Sharing the field among bonds: the XYZ model in a field on a tetrahedron

Each site has a spin ½ with Pauli matrices X, Y, Z, and a string is a product of these. Enclose the lowest eigenvalue E₀ of
  (a) H = −6X₁X₂ + 2Z₁Z₂ − 6X₁X₃ + 2Z₁Z₃ − 3X₁X₄ + Z₁Z₄ − 3X₂X₃ + Z₂Z₃ − 6X₂X₄ + 2Z₂Z₄ − 6X₃X₄ + 2Z₃Z₄ − 10Z₁ − 10Z₂ − 10Z₃ − 10Z₄
  (b) H = −4X₁X₂ − Y₁Y₂ − 4X₁X₃ − Y₁Y₃ − 5X₁X₄ − 4X₂X₃ − 4X₂X₄ − Y₂Y₄ − 4X₃X₄ − Y₃Y₄ − 2Z₁ − 6Z₂ − 6Z₃ − 2Z₄
  (c) H = −5X₁X₂ − 5X₁X₃ − 5X₁X₄ − 5X₂X₃ − 5X₂X₄ − 5X₃X₄ − Z₁ − Z₂ − Z₃ − Z₄
  (d) H = −4X₁X₂ − Y₁Y₂ − 5X₁X₃ − 2Y₁Y₃ − Z₁Z₃ − 9X₁X₄ − 3Y₁Y₄ − Z₁Z₄ − 5X₂X₃ − 2Y₂Y₃ − Z₂Z₃ − 9X₂X₄ − 3Y₂Y₄ − Z₂Z₄ − 6X₃X₄ + 2Z₃Z₄ − 8Z₁ − 8Z₂ − 8Z₃ − 12Z₄

Bounds are rounded outwards (lower ones down, upper ones up). Percentages come from the rounded numbers as printed.

(a) Giving each term its own lowest eigenvalue, E₀ ≥ −80. On one bond, ZZ = q = ±1 is conserved, so YY = −qXX and the second Z is q times the first. That leaves two anticommuting strings, so xXX + yYY + zZZ with fields −b and −b′ has the lowest level qz − √((x − qy)² + (b + qb′)²), listed below for q = 1 and then −1. Each site's field may be divided among its bonds so as to raise the total. Split H into the left sides of
  −6X₁X₂ + 2Z₁Z₂ − 4Z₁ − 4Z₂ ≥ min(2 − √(6² + 8²), −2 − √(6² + 0²)) = −8
  −6X₁X₃ + 2Z₁Z₃ − 4Z₁ − 4Z₃ ≥ −8
  −3X₁X₄ + Z₁Z₄ − 2Z₁ − 2Z₄ ≥ min(1 − √(3² + 4²), −1 − √(3² + 0²)) = −4
  −3X₂X₃ + Z₂Z₃ − 2Z₂ − 2Z₃ ≥ −4
  −6X₂X₄ + 2Z₂Z₄ − 4Z₂ − 4Z₄ ≥ −8
  −6X₃X₄ + 2Z₃Z₄ − 4Z₃ − 4Z₄ ≥ −8
So E₀ ≥ −40.

Both values of q tie on every bond, as these fields are tuned to make a product state exact. With ⟨Z⟩ = 1/2 and ⟨X⟩ = √3/2 on every site, ⟨H⟩ = −30·(3/4) + 10·(1/4) − 40·(1/2) = −40. The bounds meet, so E₀ = −40.

(b) Term by term, E₀ ≥ −45. Split H into the left sides of
  −4X₁X₂ − Y₁Y₂ − (3/2)Z₁ − (5/2)Z₂ ≥ min(−√(3² + 4²), −√(5² + 1²)) = −√26
  −4X₁X₃ − Y₁Y₃ − (3/2)Z₁ − (5/2)Z₃ ≥ −√26
  −5X₁X₄ + Z₁ ≥ min(−√(5² + 1²), −√(5² + 1²)) = −√26
  −4X₂X₃ − (1/2)Z₂ − Z₃ ≥ min(−√(4² + (3/2)²), −√(4² + (1/2)²)) = −√73/2
  −4X₂X₄ − Y₂Y₄ − 3Z₂ − Z₄ ≥ min(−√(3² + 4²), −√(5² + 2²)) = −√29
  −4X₃X₄ − Y₃Y₄ − (5/2)Z₃ − Z₄ ≥ min(−√(3² + (7/2)²), −√(5² + (3/2)²)) = −√109/2
So E₀ ≥ −3√26 − √29 − √73/2 − √109/2 ≥ −30.1744.

For an upper bound, take these blocks side by side (unnormalized, with Z = 1 on ↑):
  6|↑↑⟩ − 5|↑↓⟩ − 5|↓↑⟩ + 4|↓↓⟩ on sites 1 and 4, with ⟨X₁⟩ = ⟨X₄⟩ = −50/51, ⟨Y₁⟩ = ⟨Y₄⟩ = 0, ⟨Z₁⟩ = ⟨Z₄⟩ = 10/51, ⟨X₁X₄⟩ = 49/51
  5|↑↑⟩ − 3|↑↓⟩ − 3|↓↑⟩ + 2|↓↓⟩ on sites 2 and 3, with ⟨X₂⟩ = ⟨X₃⟩ = −42/47, ⟨Y₂⟩ = ⟨Y₃⟩ = 0, ⟨Z₂⟩ = ⟨Z₃⟩ = 21/47, ⟨X₂X₃⟩ = 38/47
A term's mean is the product of its parts' means in the blocks. This gives ⟨H⟩ = −4·(−50/51)·(−42/47) − 4·(−50/51)·(−42/47) − 5·(49/51) − 4·(38/47) − 4·(−42/47)·(−50/51) − 4·(−42/47)·(−50/51) − 2·(10/51) − 6·(21/47) − 6·(21/47) − 2·(10/51) ≤ −28.2015.

Hence −30.1744 ≤ E₀ ≤ −28.2015, a gap of 7.0% of the trial energy's depth below the spectrum's mean (at 0). Numerically (uncertified) E₀ ≈ −28.3813, so the lower bound has 91% of the slack.

(c) Term by term, E₀ ≥ −34. Split H into the left sides of
  −5X₁X₂ − (1/2)Z₂ ≥ min(−√(5² + (1/2)²), −√(5² + (1/2)²)) = −√101/2
  −5X₁X₃ − (1/2)Z₁ ≥ −√101/2
  −5X₁X₄ − (1/2)Z₁ ≥ −√101/2
  −5X₂X₃ − (1/2)Z₃ ≥ −√101/2
  −5X₂X₄ − (1/2)Z₂ − (1/2)Z₄ ≥ min(−√(5² + 1²), −√(5² + 0²)) = −√26
  −5X₃X₄ − (1/2)Z₃ − (1/2)Z₄ ≥ −√26
So E₀ ≥ −2√26 − 2√101 ≥ −30.2978.

For an upper bound, take the uniform mixture with X₁X₂ = X₁X₃ = X₂X₄ = 1. Only products of the fixed strings have nonzero means, so ⟨X₁X₄⟩ = ⟨X₂X₃⟩ = ⟨X₃X₄⟩ = 1, ⟨Z₁⟩ = ⟨Z₂⟩ = ⟨Z₃⟩ = ⟨Z₄⟩ = 0. This gives ⟨H⟩ = −5 − 5 − 5 − 5 − 5 − 5 = −30.

Hence −30.2978 ≤ E₀ ≤ −30, a gap of 0.99% of the trial energy's depth below the spectrum's mean (at 0). Numerically E₀ ≈ −30.1341, so the lower bound has 55% of the slack.

(d) Term by term, E₀ ≥ −91. Split H into the left sides of
  −4X₁X₂ − Y₁Y₂ − 2Z₁ − 2Z₂ ≥ min(−√(3² + 4²), −√(5² + 0²)) = −5
  −5X₁X₃ − 2Y₁Y₃ − Z₁Z₃ − 2Z₁ − 2Z₃ ≥ min(−1 − √(3² + 4²), 1 − √(7² + 0²)) = −6
  −9X₁X₄ − 3Y₁Y₄ − Z₁Z₄ − 4Z₁ − 4Z₄ ≥ min(−1 − √(6² + 8²), 1 − √(12² + 0²)) = −11
  −5X₂X₃ − 2Y₂Y₃ − Z₂Z₃ − 2Z₂ − 2Z₃ ≥ −6
  −9X₂X₄ − 3Y₂Y₄ − Z₂Z₄ − 4Z₂ − 4Z₄ ≥ −11
  −6X₃X₄ + 2Z₃Z₄ − 4Z₃ − 4Z₄ ≥ min(2 − √(6² + 8²), −2 − √(6² + 0²)) = −8
So E₀ ≥ −47.

With ⟨Z⟩ = 1/2 and ⟨X⟩ = √3/2 on every site, ⟨H⟩ = −38·(3/4) − 2·(1/4) − 36·(1/2) = −47. The bounds meet, so E₀ = −47.